Ground state of 6 logarithmic charges on the interval (0, 1) beside 2 fixed charges

6 classical unit charges move on the interval (0, 1), with the pair energy −ln|x − x′|. Each also has the energy U(x) = −(1/2) ln|x| − 5 ln|x − 1|, from a charge 1/2 fixed at 0 and a charge 5 fixed at 1. Find the lowest energy E₀, and how close small clusters come to it from below.

Bounds are rounded outwards (lower ones down, upper ones up). Gaps come from the printed bounds.

With the order fixed, every term is convex, so the energy lies above its tangent plane and a stationary point is that sector's minimum. Following Stieltjes, let y = Π(x − x_i). The force on x_i from the other mobile charges is y″/(2y′), and must equal U′ = −(1/2)/x − 5/(x − 1). So (x² − x)y″ + (11x − 1)y′ vanishes at all 6 zeros of y, and is a multiple of y. The leading power fixes the factor as 96.

The operator acts as x ↦ 11x − 1, x² ↦ 24x² − 4x, x³ ↦ 39x³ − 9x², x⁴ ↦ 56x⁴ − 16x³, x⁵ ↦ 75x⁵ − 25x⁴, x⁶ ↦ 96x⁶ − 36x⁵. Matching powers from the top, each coefficient is the one before times −12/7, −5/8, −16/57, −1/8, −4/85, −1/96, so y is proportional to the shifted Jacobi polynomial 54264x⁶ − 93024x⁵ + 58140x⁴ − 16320x³ + 2040x² − 96x + 1, with zeros at 0.014, 0.074, 0.177, 0.314, 0.478, 0.657.

The energy needs only symmetric functions. The discriminant Π(x_i − x_j)² is 2⁻⁹·3⁻¹·5⁵·7⁻⁶·11·13³·17⁻⁶·19⁻⁸, while |y(0)| = 2⁻³·3⁻¹·7⁻¹·17⁻¹·19⁻¹ and |y(1)| = 2⁻³·3⁻¹·5·11·13·17⁻¹·19⁻¹. So
E₀ = 21 ln 2 + 6 ln 3 − 7.5 ln 5 + 3.5 ln 7 − 5.5 ln 11 − 6.5 ln 13 + 8.5 ln 17 + 9.5 ln 19,
which lies between 38.081554 and 38.081555.

Cluster bounds, for comparison. Averaging over all subsets of m charges, E is 30/(m(m − 1)) times the mean energy of a subset in the weaker field tU, with t = (m − 1)/5. The same equation gives a subset's minimum. The last column is the gap per pair, relative to the unit coupling.
m | t | polynomial | best positions | minimum | factor | lower bound | gap
2 | 1/5 | 56x² − 32x + 1 | 0.033, 0.538 | 1.89206 | 15 | 28.380 | 65%
3 | 2/5 | 2072x³ − 1776x² + 336x − 7 | 0.024, 0.24, 0.594 | 6.66884 | 5 | 33.344 | 32%
4 | 3/5 | 21518x⁴ − 24592x³ + 8268x² − 832x + 13 | 0.019, 0.142, 0.358, 0.624 | 14.27161 | 5/2 | 35.679 | 16%
5 | 4/5 | 3764824x⁵ − 5378320x⁴ + 2587040x³ − 489440x² + 31920x − 399 | 0.016, 0.098, 0.241, 0.429, 0.643 | 24.73485 | 3/2 | 37.102 | 6.5%